Ground state of a quantum graph with two independent loops and five Dirichlet ends

The wires are AB, AC, AG, BD, CE, DG, EF, EH, FG, BO, CO, DO, FO, GO of length 1. On each, the Hamiltonian is −d²/dx². At an end marked O, ψ = 0. At the vertices A to H, ψ is continuous and its outgoing slopes add up to zero. Bound the lowest level λ₁.

Bounds are rounded outwards (lower ones down, upper ones up), and the tabulated energies are rounded up. Gaps come from the printed bounds.

The total length is 14, and cutting EH would isolate a part from O, so rearrangement onto an interval with one free end gives λ₁ ≥ π²/784 ≥ 0.0125.

The torsion function w solves −w″ = 1. Its vertex values, named after the vertices, obey Σ(own − neighbour's)/ℓ = Σℓ/2, summed over a vertex's wires, of lengths ℓ:

6A − 2B − 2C − 2G = 3
−2A + 6B − 2D = 3
−2A + 6C − 2E = 3
−2B + 6D − 2G = 3
−2C + 6E − 2F − 2H = 3
−2E + 6F − 2G = 3
−A − D − F + 4G = 2
−2E + 2H = 1

So (A, B, C, D, E, F, G, H) = (257, 190, 237, 178, 319, 221, 209, 364)/90.

wire | ℓ | w, with x from the first end | maximum | ∫w | ∫w²
AB | 1 | 257/90 − 11x/45 − x²/2 | 2.856 at A | 77/30 | 6.64
AC | 1 | 257/90 + 5x/18 − x²/2 | 2.894 at x = 5/18 | 2.828 | 8.00
AG | 1 | 257/90 − x/30 − x²/2 | 2.856 at A | 2.672 | 7.17
BD | 1 | 19/9 + 11x/30 − x²/2 | 2.178 at x = 11/30 | 2.128 | 4.53
CE | 1 | 79/30 + 127x/90 − x²/2 | 3.544 at E | 3.172 | 10.13
DG | 1 | 89/45 + 38x/45 − x²/2 | 2.334 at x = 38/45 | 67/30 | 5.00
EF | 1 | 319/90 − 53x/90 − x²/2 | 3.544 at E | 37/12 | 9.61
EH | 1 | 319/90 + x − x²/2 | 182/45 at H | 3.878 | 15.06
FG | 1 | 221/90 + 11x/30 − x²/2 | 2.523 at x = 11/30 | 89/36 | 6.11
BO | 1 | 19/9 − 29x/18 − x²/2 | 19/9 at B | 41/36 | 1.67
CO | 1 | 79/30 − 32x/15 − x²/2 | 79/30 at C | 7/5 | 2.54
DO | 1 | 89/45 − 133x/90 − x²/2 | 89/45 at D | 1.072 | 1.48
FO | 1 | 221/90 − 88x/45 − x²/2 | 2.456 at F | 59/45 | 2.22
GO | 1 | 209/90 − 82x/45 − x²/2 | 2.322 at G | 56/45 | 2.00

For a positive function, the least value of −w″/w is a lower bound (Barta), so λ₁ ≥ 1/max w ≥ 0.2472. As a trial state, w gives λ₁ ≤ ∫w/∫w² ≈ 31.20/82.16, at most 0.3798.

Grounding one more vertex (ψ = 0 there) gives a lowest level of at most λ₂. The new torsion function peaks at 3.062 for A, 3.638 for B, 75/32 for C, 3.694 for D, 2.043 for E, 39/16 for F, 3.146 for G and 2.425 for H. With E grounded it has A = 915/452, B = 777/452, C = 531/452, D = 369/226, F = 479/452, G = 759/452, H = 1/2 and peaks on AB, so Barta gives λ₂ ≥ 0.489.

With more digits, the energy of w is 31.2000/82.1557 ≈ 0.379767, and its variance is 14/82.1557 − 0.379767² ≈ 0.02619. Temple's bound is 0.379767 − 0.02619/(0.489 − 0.379767), so λ₁ ≥ 0.1400, no better than Barta's 0.2472. Each further step solves −v″ = w and replaces w by v. The table gives its energy and variance, and Temple's bound both with λ₂ ≥ 0.489 and with λ₂ ≥ 0.837, which an exact count of levels proves.

step | upper | variance | lower, with 0.489 | with 0.837 | smaller gap/upper | time so far
1 | 0.37977 | 0.02619 | 0.1400 | 0.3224 | 15% | <1 ms
2 | 0.3677 | 0.00118 | 0.3579 | 0.3651 | 0.71% | 2 ms
3 | 0.3657413 | 0.000213 | 0.36401 | 0.36528 | 0.13% | 4 ms
4 | 0.3653781 | 4.03×10⁻⁵ | 0.365052 | 0.365292 | 0.024% | 6 ms